Stark shift of dichloro(dimethyl)silane at 2 kV/cm

Treat dichloro(dimethyl)silane (SMILES C[Si](C)(Cl)Cl) as a rigid rotor with principal axes a, b and c, ignoring nuclear spin. Its calculated dipole (B3LYP/def2-SVPD) is 2.59 D along the b axis. With no angular momentum about the field, a state is a function of the field's direction n = (x, y, z) in the frame (a, b, c). In GHz, with its rounded rotational constants, a coupling of 0.5034 per D·kV/cm and L = −i n×∇ on the unit sphere,

H = 2.53 L_x² + 1.78 L_y² + 1.57 L_z² − 2.61y.

Bound its lowest eigenvalue E, and how well 2 kV/cm orients the dipole. All claims are about this model, not about experiment.

Bounds, including derived ones and any figure marked "at least", are rounded outwards (lower ones down, upper ones up). Gaps and percentages come from the printed bounds.

The field term alone gives E ≥ −2.61. To use the kinetic energy, take Barta's bound E ≥ min Hψ/ψ with ψ = exp(k·n). The linear part of this local energy is (4.1k_y − 2.61)y, when k_x = k_z = 0, and the rest is −2.53(n×k)_x² − 1.78(n×k)_y² − 1.57(n×k)_z². Cancelling the linear part, with k ≈ (0, 0.637, 0), proves E ≥ −1.026. The better choice k = (0, 0.5, 0) has

Hψ/ψ ≈ −0.56y − 0.3925x² − 0.6325z².

Add 0.633(x² + y² + z² − 1), which is zero, and complete the squares:

0.2405x² + 0.633(y − 0.4423)² + 0.0005z² − 0.7569.

Done in exact fractions, this gives E ≥ −0.757.

From above, k = (0, 0.58, 0) has |⟨n⟩| = coth 2|k| − 1/(2|k|) = 0.355899, with |k| = 0.580000, and energy (0.355899/0.580000)(2.05·0.58² − 2.61·0.58). Hence E ≤ −0.5057.

For a convergent ladder, keep the spherical harmonics up to J, and within the rest replace the field term by its minimum, −2.61. That lowers H and leaves only shell J + 1 coupled; higher shells lie above 1.57(J + 2)(J + 3) − 2.61. At J = 0 the coupled levels solve E = −2.61²/[3(1.490 − E)], the rest of shell 1 lies at 0.740 and 1.700, and the bound is the least of all these.

J | lower | Ritz (upper) | gap/|E| | time
0 | −0.94 | 0 | 185% | 5 ms
1 | −0.513 | −0.494 | 3.7% | 4 ms
2 | −0.508750 | −0.508650 | 0.020% | 5 ms
3 | −0.50873847 | −0.50873828 | 3.7×10⁻⁵% | 6 ms
4 | −0.50873846 | −0.50873845 | 2.0×10⁻⁶% | 7 ms

So the exponentials miss E by 49% from below and 0.60% from above, and the ladder passes them at J = 1 and J = 2. Second-order perturbation theory, −(2.61²/4.1)/3 = −0.5538, is too low by at least 0.045. Harmonic libration about the field, with quanta 2.863 and 3.634, gives half their sum less 2.61, or 0.6385, too high by at least 1.1.

E is concave in the field, and its slope against the relative field is −2.61⟨cos⟩, for the angle between dipole and field. At 1.98 and 2.02 kV/cm it is at least −0.499352 and −0.518195, against at most −0.508738 midway. So (−0.499352 + 0.508738)/0.01 ≤ 2.61⟨cos⟩ ≤ (−0.508738 + 0.518195)/0.01, and for dichloro(dimethyl)silane ⟨cos⟩ lies in [0.3596, 0.3624]. The next eigenvalue of this H, 3.35 above E without a field, lies in [3.164368, 3.164369] by the last row's matrices, which is 3.67310 to 3.67311 above it.

Gaps and ratios use the printed bounds unless stated. Intermediate decimals and uncertified values are each rounded from full precision, but the libration estimate uses the printed ones. The comparisons with E use the table's best bounds, which are tighter than the worked exponentials'.